Ground-state bootstrap of a Kerr oscillator with one- and four-photon driving

A bosonic mode a has, with no cut-off on the number of quanta,
  H = 0.25a†³a³ − 0.5a†²a² − 6a†a − 0.5(a† + a) − 0.1(a†⁴ + a⁴) − 0.25(a†³a + a†a³).
Bound its lowest eigenvalue E₀ on both sides.

Bounds, including derived ones, are rounded outwards (lower ones down, upper ones up). Widths and growth factors come from the printed numbers.

Means are taken in a ground state, averaged over complex conjugation, so they are real. The equation of motion is
  [a, H] = 0.75a†²a³ − 0.4a†³ − 0.75a†²a − a†a² − 0.25a³ − 6a − 0.5
For y(m, n) = ⟨a†ᵐaⁿ⟩, stationarity is the recursion
  0.75(m − n) y(m + 2, n + 2) + 0.4n y(m + 3, n − 1) − 0.25(m − 3n) y(m + 2, n) + 0.25(m − n)(3m + 3n − 7) y(m + 1, n + 1) − 0.25(3m − n) y(m, n + 2) − 0.4m y(m − 1, n + 3) + 0.6n(n − 1) y(m + 2, n − 2) + 0.75n(n − 1) y(m + 1, n − 1) + 0.25(m − n)(m² + mn + n² − 5m − 5n − 20) y(m, n) − 0.75m(m − 1) y(m − 1, n + 1) − 0.6m(m − 1) y(m − 2, n + 2) + 0.5n y(m, n − 1) − 0.5m y(m − 1, n) + 0.4n(n − 2)(n − 1) y(m + 1, n − 3) + 0.25n(n − 2)(n − 1) y(m, n − 2) − 0.25m(m − 2)(m − 1) y(m − 2, n) − 0.4m(m − 2)(m − 1) y(m − 3, n + 1) + 0.1n(n − 3)(n − 2)(n − 1) y(m, n − 4) − 0.1m(m − 3)(m − 2)(m − 1) y(m − 4, n) = 0
Some of its first cases, as ⟨[O, H]⟩ = 0, are
  O = a: 0.75⟨a†²a³⟩ − 0.65⟨a³⟩ − 1.75⟨a†a²⟩ − 6⟨a⟩ − 0.5 = 0
  O = a²: 1.5⟨a†²a⁴⟩ − 0.5⟨a⁴⟩ − 1.3⟨a†a³⟩ − 1.5⟨a†²a²⟩ − 14.2⟨a²⟩ − 1.5⟨a†a⟩ − ⟨a⟩ = 0
  O = a†a²: 0.75⟨a†³a⁴⟩ + 0.4⟨a⁵⟩ − 0.55⟨a†a⁴⟩ − 0.75⟨a†²a³⟩ − 1.2⟨a³⟩ − 8.5⟨a†a²⟩ + 0.5⟨a²⟩ − ⟨a†a⟩ = 0
  O = a³: 2.25⟨a†²a⁵⟩ − 0.75⟨a⁵⟩ + 1.5⟨a†a⁴⟩ − 3.45⟨a†²a³⟩ − 19.5⟨a³⟩ − 8.1⟨a†a²⟩ − 1.5⟨a²⟩ − 3.9⟨a⟩ = 0
No operator lowers the ground energy, so ⟨O†[H, O]⟩ ≥ 0:
  O = a: −0.75⟨a†³a³⟩ + 0.4⟨a⁴⟩ + ⟨a†a³⟩ + ⟨a†²a²⟩ + 6⟨a†a⟩ + 0.5⟨a⟩ ≥ 0
  O = a†: 0.75⟨a†³a³⟩ − 0.4⟨a⁴⟩ − ⟨a†a³⟩ + 1.25⟨a†²a²⟩ − 1.5⟨a²⟩ − 8⟨a†a⟩ − 0.5⟨a⟩ − 6 ≥ 0
  O = a†a: 1.6⟨a⁴⟩ + ⟨a†a³⟩ + 0.5⟨a⟩ ≥ 0
  O = a²: −1.5⟨a†⁴a⁴⟩ + 0.8⟨a†a⁵⟩ + 2⟨a†²a⁴⟩ + 0.5⟨a†³a³⟩ + 1.2⟨a⁴⟩ + 1.5⟨a†a³⟩ + 13⟨a†²a²⟩ + ⟨a†a²⟩ ≥ 0
  O = a†²: 1.5⟨a†⁴a⁴⟩ − 0.8⟨a†a⁵⟩ − 2⟨a†²a⁴⟩ + 11.5⟨a†³a³⟩ − 2.8⟨a⁴⟩ − 11.5⟨a†a³⟩ + 2⟨a†²a²⟩ − ⟨a†a²⟩ − 12⟨a²⟩ − 55⟨a†a⟩ − 2⟨a⟩ − 26 ≥ 0

For a short certificate, H equals −35.1 + v†Gv, where the positive pivots of G's Gaussian elimination show that it is a sum of squares:
  v = (a†a², a², a†a, a†², a, a†, 1), G = [0.25, 0.105, −0.105, 0, −1.091, −0.293, 0.2904; 0.105, 0.17464, 0.3384, −0.1, −0.561, −0.07853, −1.978; −0.105, 0.3384, 1.18, −0.2954, 0.16018, 0.2499, −6.351; 0, −0.1, −0.2954, 0.07736, 0.07853, −0.03448, 1.62; −1.091, −0.561, 0.16018, 0.07853, 4.84796, 1.2418, 0.362; −0.293, −0.07853, 0.2499, −0.03448, 1.2418, 0.3646, −1.04294; 0.2904, −1.978, −6.351, 1.62, 0.362, −1.04294, 34.58068], pivots ≈ 0.25, 0.13, 0.015, 3.8×10⁻⁴, 0.0051, 0.0028, 0.052
So E₀ ≥ −35.1.

By themselves, squares O†O with O above degree 3 add nothing, since their leading terms can't cancel. They count in the rows that impose both ⟨O†O⟩ ≥ 0 and ⟨O†[H, O]⟩ ≥ 0. The table has the least and greatest ⟨H⟩ that the constraints allow, for all O up to a degree, from exactly checked semidefinite duals. The width between them is relative to 3.82, the best upper bound's gain over the best coherent state, whose energy is about −31.013.

constraints | free moments | lower | upper | width | seconds
squares only | 15 | −34.863 | none | — | 0.02
both, degree 3 | 19 | −34.861 | −13.22 | 5.7 | 0.07
both, degree 4 | 24 | −34.8362 | −19.71 | 4.0 | 0.1
both, degree 5 | 29 | −34.834980 | −30.24 | 1.2 | 0.3
both, degree 6 | 34 | −34.83495967 | −30.32 | 1.2 | 0.7
both, degree 7 | 39 | −34.83495966 | −34.60 | 0.062 | 1
both, degree 8 | 44 | −34.83495966 | −34.83495964 | 5.2×10⁻⁹ | 2

A trial state with 70 oscillator states gives E₀ ≤ −34.83495965. With constraints left out at degree 7, and a looser tolerance that alone can cost up to 4×10⁻⁸, each bound's distance from the opposite end of the best interval, [−34.83495966, −34.83495965], grows by the factor in brackets:

restriction | lower | upper
O above degree 3 only annihilates | −34.8378 (×2.8×10⁵) | −27.64 (×31)
O above degree 3 has at most one creation operator | −34.8366 (×1.6×10⁵) | −29.69 (×22)
⟨O†[H, O]⟩ ≥ 0 only to degree 6, stationarity kept | −34.83495968 (×3.0) | −30.72 (×18)
⟨O†O⟩ only to degree 6 | −34.83495968 (×3.0) | −30.48 (×19)

With ⟨H⟩ at most the trial state's energy, the constraints bound other means, beside uncertified values.

mean of | certified at degree 7 | an optimum with squares only
a†a | [5.46871, 5.46872] | 5.47
a†²a² | [26.47649, 26.47650] | 26.44
a† + a | [4.53926, 4.53927] | 4.52
a†² + a² | [9.32195, 9.32196] | 9.24

The best coherent state, rounded to a = 2.2, gives E₀ ≤ −31.005. On the Fock states |4⟩, |5⟩, |6⟩, |7⟩, |8⟩,
  H = [−24, −0.5√5, −√30, 0, −0.4√105; −0.5√5, −25, −0.5√6, −1.25√42, 0; −√30, −0.5√6, −21, −0.5√7, −3√14; 0, −1.25√42, −0.5√7, −10.5, −√2; −0.4√105, 0, −3√14, −√2, 8],
and the vector (0.97, 0.74, 1, 0.36, 0.39) gives E₀ ≤ −32.1. The ratio ⟨a†²a²⟩/⟨a†a⟩² is in [0.8852, 0.8854], so the number distribution is narrower than Poisson's. The variance of a + a† is in [0.6543, 0.6546], below the vacuum's 1.